A sum of squares for a multi-spin Ising model in a transverse field on an infinite comb

Each site has a spin ½ with Pauli matrices X, Y, Z, and a string is a product of these. H is the sum of h over all shifts of the site numbers by multiples of 2. Enclose the ground-state energy per cell, e₀, for
  (a) h = Z₁Z₂Z₃ + Z₁Z₃Z₄ + Z₁Z₃Z₅ − X₁ − X₂
  (b) h = −2Z₁Z₂Z₃ − 3Z₁Z₃Z₄ − Z₁Z₃Z₅ − 5X₁ − 5X₂

Bounds are rounded outwards (lower ones down, upper ones up). Unless stated otherwise, percentages come from the rounded numbers as printed.

(a) Giving each term its own lowest eigenvalue, e₀ ≥ −5. The aim is to write the energy as a constant plus squares A†A, whose means cannot be negative. H is unchanged by shifts. Average the ground state over them, and write ≃ between operators that then have equal means. In A†A, two strings with real coefficients leave a cross term only if they commute, and a relative factor i reverses that. Take
  A₁ = 9 + 4Z₁Z₃Z₄ + 4Z₃Z₄Z₅ − 4X₄ − iY₃Z₄Z₅
    A₁†A₁ = 130 + 72Z₁Z₃Z₄ + 72Z₃Z₄Z₅ − 72X₄ + 32Z₁Z₅ − 8Z₁X₃Z₅ − 8X₃ + 8Y₃Y₄Z₅ ≃ 130 + 72Z₁Z₃Z₄ + 72Z₁Z₂Z₃ − 72X₂ + 32Z₁Z₅ − 8Z₁X₃Z₅ − 8X₁ + 8Y₁Y₂Z₃
  A₂ = 4 + 2Z₁Z₃Z₅ − X₃ − X₅ − Z₃Z₇
    A₂² = 23 + 16Z₁Z₃Z₅ − 8X₃ − 8X₅ − 8Z₃Z₇ − 4Z₁Z₅Z₇ + 2X₃X₅ + 2Z₃X₅Z₇ ≃ 23 + 16Z₁Z₃Z₅ − 16X₁ − 8Z₁Z₅ − 4Z₁Z₅Z₇ + 2X₁X₃ + 2Z₁X₃Z₅
  A₃ = X₁ − 2X₃ + iZ₃Y₄Z₅ + iY₃Z₅Z₇
    A₃†A₃ = 7 − 4X₁X₃ − 4Y₃Y₄Z₅ + 4Z₃Z₅Z₇ ≃ 7 − 4X₁X₃ − 4Y₁Y₂Z₃ + 4Z₁Z₃Z₅
Let W = A₁†A₁ + 4A₂² + 2A₃†A₃, and compare it with the energy term by term:
operator | coefficient in W | in 72h
Z₁Z₂Z₃ | 72 | 72
Z₁Z₃Z₄ | 72 | 72
Z₁Z₃Z₅ | 4·16 + 2·4 = 72 | 72
X₁ | −8 + 4·(−16) = −72 | −72
X₂ | −72 | −72
Z₁Z₅ | 32 + 4·(−8) = 0 | 0
Z₁X₃Z₅ | −8 + 4·2 = 0 | 0
Y₁Y₂Z₃ | 8 + 2·(−4) = 0 | 0
Z₁Z₅Z₇ | 4·(−4) = −16 | 0
X₁X₃ | 4·2 + 2·(−4) = 0 | 0
1 | 130 + 4·23 + 2·7 = 236 | 0
So 72h ≃ W − 236 + 16Z₁Z₅Z₇. As ⟨W⟩ ≥ 0 and no string's mean exceeds 1 in size, e₀ ≥ (−236 − 16)/72 = −7/2 = −3.5.

For an upper bound, take the state (unnormalized, with Z = 1 on ↑), repeated every two sites:
  |↓↑⟩ + 4|↓↓⟩ on sites 1 and 2, with ⟨X₁⟩ = 0, ⟨Z₁⟩ = −1, ⟨X₂⟩ = 8/17, ⟨Z₁Z₂⟩ = 15/17
A term's mean is the product of its parts' means in the blocks. This gives ⟨h⟩ = (15/17)·(−1) + (−1)·(15/17) + (−1)·(−1)·(−1) − 8/17 = −55/17 ≤ −3.2352.

Hence −3.5 ≤ e₀ ≤ −3.2352, a gap of 8.2% of the trial energy's depth below the spectrum's mean (at 0). A ring of 12 sites gives −3.316 (uncertified). Of the unrounded lower bound's slack in that ring, in shares rounded to add up, the squares in turn hold 7%, 45%, 43%, and the leftover terms 5%.

(b) Term by term, e₀ ≥ −16. Average as before. Take
  A₁ = 10 − 3Z₁Z₃Z₄ − 2Z₃Z₄Z₅ − 4X₃ − 5X₄
    A₁² = 154 − 60Z₁Z₃Z₄ − 40Z₃Z₄Z₅ − 80X₃ − 100X₄ + 12Z₁Z₅ + 40X₃X₄ ≃ 154 − 60Z₁Z₃Z₄ − 40Z₁Z₂Z₃ − 80X₁ − 100X₂ + 12Z₁Z₅ + 40X₁X₂
  A₂ = 3 − 3X₁ − 2Z₁Z₅
    A₂² = 22 − 18X₁ − 12Z₁Z₅
  A₃ = 2X₃ − 2X₄ + iZ₁Y₃Z₅
    A₃†A₃ = 9 − 8X₃X₄ − 4Z₁Z₃Z₅ ≃ 9 − 8X₁X₂ − 4Z₁Z₃Z₅
Let W = A₁² + A₂² + 5A₃†A₃:
operator | in W | in 20h
Z₁Z₂Z₃ | −40 | −40
Z₁Z₃Z₄ | −60 | −60
Z₁Z₃Z₅ | 5·(−4) = −20 | −20
X₁ | −80 − 18 = −98 | −100
X₂ | −100 | −100
Z₁Z₅ | 12 − 12 = 0 | 0
X₁X₂ | 40 + 5·(−8) = 0 | 0
1 | 154 + 22 + 5·9 = 221 | 0
So 20h ≃ W − 221 − 2X₁. Thus e₀ ≥ (−221 − 2)/20 = −11.15.

For an upper bound, start from the state with X₁ = X₂ = 1, repeated every two sites. With c = cos θ and s = sin θ, U = exp(iθG/2) has U†PU = cP + i·sPG if P anticommutes with G. Apply U, with all its repeats, for
  G = Z₁Z₃Y₄, c₁ = 40/41, s₁ = 9/41
Only products of the fixed strings have nonzero means in the starting state, so ⟨Z₁Z₂Z₃⟩ = ⟨Z₁Z₃Z₅⟩ = 0, ⟨Z₁Z₃Z₄⟩ = s₁ = 9/41, ⟨X₁⟩ = c₁² = 1600/1681, ⟨X₂⟩ = c₁ = 40/41. This gives ⟨h⟩ = −3·(9/41) − 5·(1600/1681) − 5·(40/41) ≤ −10.2956.

Hence −11.15 ≤ e₀ ≤ −10.2956, a gap of 8.3% of the trial energy's depth below the spectrum's mean (at 0). A ring of 12 sites gives −10.491. The squares hold 26%, 34%, 39%, and the leftover terms 1%.